Temple's bound with a proved gap for an 11-site piece of the triangular lattice in the Hubbard model

The sites, with one orbital each, lie on a triangular grid:

             1
   2   3   4
 5       6   7   8
   9  10      11

The 14 nearest-neighbour bonds are 2–3–4, 6–7–8, 9–10, 1–4, 2–5, 3–6, 4–6, 4–7, 5–9, 6–10, 7–11 and 8–11. The Hamiltonian is H = −t Σ hᵢⱼ + U Σ nᵢ↑nᵢ↓, where hᵢⱼ = Σσ (c†ᵢσ cⱼσ + h.c.) hops along a bond. Here t = −1 and U = 0.75, so energies are in units of |t|.

With six electrons and total spin 0, this finite lattice model has 9,075 multiplets, with energies E₀ ≤ E₁ ≤ …. We bound E₀ from both sides, using only products of the Hamiltonian with vectors.

Bounds are rounded outwards: lower ones (including Temple's ρ) down, and upper ones (the mean energies) up. Differences and percentages come from the printed numbers.

Temple's inequality says that a state with mean energy m and variance σ² gives E₀ ≥ m − σ²/(ρ − m), provided that m < ρ ≤ E₁. It follows from ⟨(H − E₀)(H − ρ)⟩ ≥ 0. A Ritz value for E₁ is an upper bound, so it can't serve as ρ. But the repulsion is positive, so no level Eⱼ falls as U grows, and at U = 0 all are known. The one-electron levels are −2.2126, −1.7667, −1.4142, −1, −0.8732, −0.4863, 0.4250, 1, 1.4142, 1.8523 and 3.0615. Listing their occupations from the lowest up, the free singlets begin:

level | occupations | energy
E₀ | 222 | −10.7870
E₁ | 2211 | −10.3728
E₂ | 22101 | −10.2460
E₃ | 2121 | −10.0203
E₄ | 2202 | −9.9586
E₅ | 21201 | −9.8935

The free E₁ gives ρ = −10.373, but at U = 0.75 the best trial state has m = −10.082041, which is above it. So start from E₄ ≥ −9.959 and raise U in steps, with the start and the steps planned from the numerical low spectrum up to the final U. Eⱼ ≥ x means that at most j levels lie below x, so finding i of them in a window under x leaves at most j − i below the window, there and at all larger U. Residuals verify each value to 10⁻⁴ (0.1 s in all, without the planning).

U | known | eigenvalues found below that | conclusion
0.05 | E₄ ≥ −9.959 | −9.9830 | E₃ ≥ −9.984
0.25 | E₃ ≥ −9.984 | −9.9955 | E₂ ≥ −9.996
0.5 | E₂ ≥ −9.996 | −10.0124 | E₁ ≥ −10.013

So ρ = −10.013 is valid at U = 0.75, whereas such a chain from E₂ or E₃ is estimated to end near −10.26 or −10.08. The trial states are Lanczos vectors grown from the free ground singlet, which has Σ⟨nᵢ↑nᵢ↓⟩ = 0.0220 + 0.0849 + 0.0563 + 0.2214 + 0.1204 + 0.2153 + 0.1933 + 2×0.0035 + 0.0567 + 0.0604 = 1.0377, and so m ≈ −10.7870 + 0.75×1.0377. The tridiagonal matrix begins with −10.01, −4.35, −3.67, −1.94, 0.42 on its diagonal and 0.57, 2.48, 3.21, 4.25 beside it. Lehmann's bound is Temple's for the vector of the same Krylov space that makes it highest. Widths are shares of the 0.0740 that m gains in all.

Lanczos steps | m ≥ E₀ | σ² | ρ − m | Temple | width | Lehmann | width
0 | −10.008 | 0.319 | −0.005 | no bound | – | no bound | –
1 | −10.064674 | 0.0597 | 0.051674 | −11.22 | 1561% | −11.07 | 1359%
2 | −10.0758 | 0.0214 | 0.0628 | −10.42 | 465% | −10.32 | 330%
3 | −10.079 | 0.00992 | 0.066 | −10.23 | 204% | −10.170 | 123%
4 | −10.0805 | 0.00422 | 0.0675 | −10.144 | 86% | −10.118 | 51%
6 | −10.081 | 0.00157 | 0.068 | −10.105 | 32% | −10.092 | 15%
8 | −10.08189 | 0.000521 | 0.06889 | −10.0895 | 10% | −10.0852 | 4.5%
10 | −10.08200 | 0.000137 | 0.06900 | −10.0840 | 2.7% | −10.08296 | 1.3%
12 | −10.082028 | 0.000043 | 0.069028 | −10.08266 | 0.85% | −10.08231 | 0.38%
15 | −10.082041 | 0.000012 | 0.069041 | −10.08222 | 0.24% | −10.082105 | 0.086%

Taking E₀ ≈ −10.082041, after two steps the upper bound is off by 0.0062 and Temple's by 0.34. The inequality allows the admixed states to sit at ρ, 0.0690 above E₀, while their typical excitation energy σ²/(m − E₀) is 0.0214/0.0062 ≈ 3.5. The numerical E₁ ≈ −9.853 in place of ρ would narrow Temple's last bracket by a factor of 3.32. Temple's last bound is −10.08222, and Lehmann's best gives −10.082105 ≤ E₀ ≤ −10.082041. This singlet is nondegenerate, with the next at least 0.069041 higher.